Bounds on ground-state correlations in the t–J model on the diamond chain at n = 2/3

Spin-½ electrons move on an infinite one-dimensional lattice with sites A, B and C in each cell, and the operators c are projected so that no site is doubly occupied. Each cell's bonds, with the far end's cell offset in brackets, are A–B, A–C, B–A(1), C–A(1). Coordination numbers are 4 for A, and 2 for B and C.

  H = Σ_bonds [−t T_ij + J(S_i·S_j − (1/4) n_i n_j)],

with T_ij = Σ_σ (c†_iσ c_jσ + h.c.), n_i = n_i↑ + n_i↓ and S_i the spin at i. Here t = 1 and J = 0.5. There are n = 2/3 electrons per site, or 2 per cell, and e is the ground-state energy per site. What can be proved about ⟨S(A0)·S(B0)⟩ and ⟨n(A0)⟩ and about other local means, in any ground state averaged over the translations and point symmetries of H? Sites are named by position, so B1 is site B of cell 1.

Bounds and proved ranges are rounded outwards (lower ends down, upper ends up), and a tiny safety margin can shift even round values. Percentages and ratios come from the printed numbers.

Averaging also over spin rotations changes none of the means bounded here. The state's expectation values (moments) have the given density, and obey four more kinds of constraint. Minimizing and maximizing a mean over all symmetric moments that do so is a semidefinite program, whose dual certifies the range.

Positivity: ⟨O†O⟩ ≥ 0 for every O on one bond, and for all linear combinations of the following. Operators are taken from windows: those of radius 0 to 7, counted in bonds, around the site A0 hold 1, 5, 7, 11, 13, 17, 19 and 23 sites. The largest supplies c_i. That of radius 3 supplies S_i; n_i; c†_i c_j; c_i c_j; ñ_i c_j; S_i c_j. Here a pair i, j is a bond; ñ_i = n_i − 2/3. Adjoints and all spin components are included. Positivity is also imposed for all O on the sites A0 B0 C0 A1 B1. These involve 829 moments and give e ≥ −0.7953.

Energy: a ground state lies below every trial state. Uncorrelated sites, filled at random, have energy −2/27. A Fermi sea with one fixed spin direction on each site (a net spin of 0.33 per site) gives e ≤ −0.6002. Matrix-product states of bond dimension 16 and 40 give e ≤ −0.7823 and −0.7825. So the moments' energy is held below −0.7825.

Stationarity: ⟨[H, O]⟩ = 0 for every number-conserving O. A search among O of low degree gave twelve independent equations with no new moments, raising the bound to −0.7940. An example follows. We write S_ij = ½ c†_i σ c_j + h.c. (σ being the Pauli matrices).
O = Σ_σ c†_iσ c_jσ − h.c., with i = B1, j = A1, gives after merging equivalent terms
  −2⟨n(A1)⟩ + 2⟨n(B1)⟩ + ⟨T(B1,C1)⟩ − ⟨T(A1,A2)⟩ + ⟨T(B0,B1)⟩ + ⟨T(C0,B1)⟩ − 0.5⟨n(A1) T(B1,C1)⟩ + 0.125⟨n(B1) T(A1,C1)⟩ + 2⟨S(A1)·S(B1,C1)⟩ − 0.5⟨S(B1)·S(A1,C1)⟩ − 0.125⟨n(A1) T(B1,A2)⟩ + 0.5⟨n(B1) T(A1,A2)⟩ + 0.5⟨S(A1)·S(B1,A2)⟩ − 2⟨S(B1)·S(A1,A2)⟩ + 0.125⟨n(B0) T(A1,B1)⟩ − 0.5⟨n(A1) T(B0,B1)⟩ − 0.5⟨S(B0)·S(A1,B1)⟩ + 2⟨S(A1)·S(B0,B1)⟩ + 0.125⟨n(C0) T(A1,B1)⟩ − 0.5⟨n(A1) T(C0,B1)⟩ − 0.5⟨S(C0)·S(A1,B1)⟩ + 2⟨S(A1)·S(C0,B1)⟩ = 0.
Without stationarity, the moments found at the lowest and highest ⟨S(A0)·S(B0)⟩ make it −0.18 and 0.10.

Stability: the state is a ground state of H − μN for some chemical potential μ, so ⟨O†[H − μN, O]⟩ ≥ 0. This is imposed for linear combinations of one-site operators from the window of radius 3. Since μ is unknown, they have to conserve N. For Hermitian O it is the sum rule ⟨[O, [H, O]]⟩ ≥ 0:
  O = n(A0) gives 4⟨T(A0,B0)⟩ ≥ 0;
  O = Sᶻ(A0) gives ⟨T(A0,B0)⟩ − (4/3)⟨S(A0)·S(B0)⟩ ≥ 0.

The table has the proved ranges as constraints are added, and then as some are weakened again.
constraints | ⟨S(A0)·S(B0)⟩ | ⟨n(A0)⟩ | seconds
single bonds and energy | −0.383 to 0.098 | 0.178 to 0.933 | <0.1
positivity and energy | −0.147 to −0.069 | 0.492 to 0.683 | 6
+ stationarity | −0.142 to −0.072 | 0.553 to 0.629 | 5
+ stability | −0.142 to −0.072 | 0.553 to 0.629 | 5
all four, with the mean-field ceiling −0.6002 | −0.217 to 0.096 | 0.364 to 0.813 | 5
no energy ceiling | −0.251 to 0.143 | 0.258 to 1.000 | 4
no energy ceiling and no stability | −0.251 to 0.167 | 0.250 to 1.000 | 4
For ⟨S(A0)·S(B0)⟩, stationarity narrows the range by 10%. With no ceiling it is 5.6 times as wide, and there stability cuts 5.7% of the range. For ⟨n(A0)⟩, stationarity narrows the range by 60%. With no ceiling it is 9.8 times as wide.

With all constraints, the proved ranges are these, beside uncertified values.
mean | bonds apart | proved range | best trial state | mean field
⟨n(A0)⟩ | 0 | 0.553 to 0.629 | 0.570 | 0.501
⟨n(B0)⟩ | 0 | 0.685 to 0.724 | 0.715 | 0.749
⟨T(A0,B0)⟩ | 1 | 0.468 to 0.507 | 0.500 | 0.450
⟨T(B0,C0)⟩ | 2 | 0.078 to 0.510 | 0.444 | −0.496
⟨T(B0,C1)⟩ | 2 | −0.225 to 0.295 | −0.089 | −0.001
⟨T(A0,A1)⟩ | 2 | −0.003 to 0.228 | 0.152 | −0.003
⟨S(A0)·S(B0)⟩ | 1 | −0.142 to −0.072 | −0.086 | 0.081
⟨S(B0)·S(C0)⟩ | 2 | −0.382 to −0.042 | −0.370 | 0.125
⟨S(A0)·S(A1)⟩ | 2 | −0.112 to 0.045 | −0.026 | 0.063
⟨S(B0)·S(C1)⟩ | 2 | −0.265 to 0.124 | 0.003 | 0.140
⟨n(A0) n(B0)⟩ | 1 | 0.339 to 0.391 | 0.352 | 0.325
⟨n(B0) n(C0)⟩ | 2 | 0.419 to 0.520 | 0.493 | 0.500
⟨n(B0) n(B1)⟩ | 2 | 0.411 to 0.537 | 0.496 | 0.562

The sign of the spin correlation is antiferromagnetic for ⟨S(A0)·S(B0)⟩ and ⟨S(B0)·S(C0)⟩, and left open for ⟨S(A0)·S(A1)⟩ and ⟨S(B0)·S(C1)⟩. The ranges prove, for instance, ⟨n(B0)⟩ > ⟨n(A0)⟩. They exclude the mean-field value of 10 of these means. The energy itself is known to 1.6% of the 0.7084 gained over the uncorrelated sites: −0.7940 ≤ e ≤ −0.7825.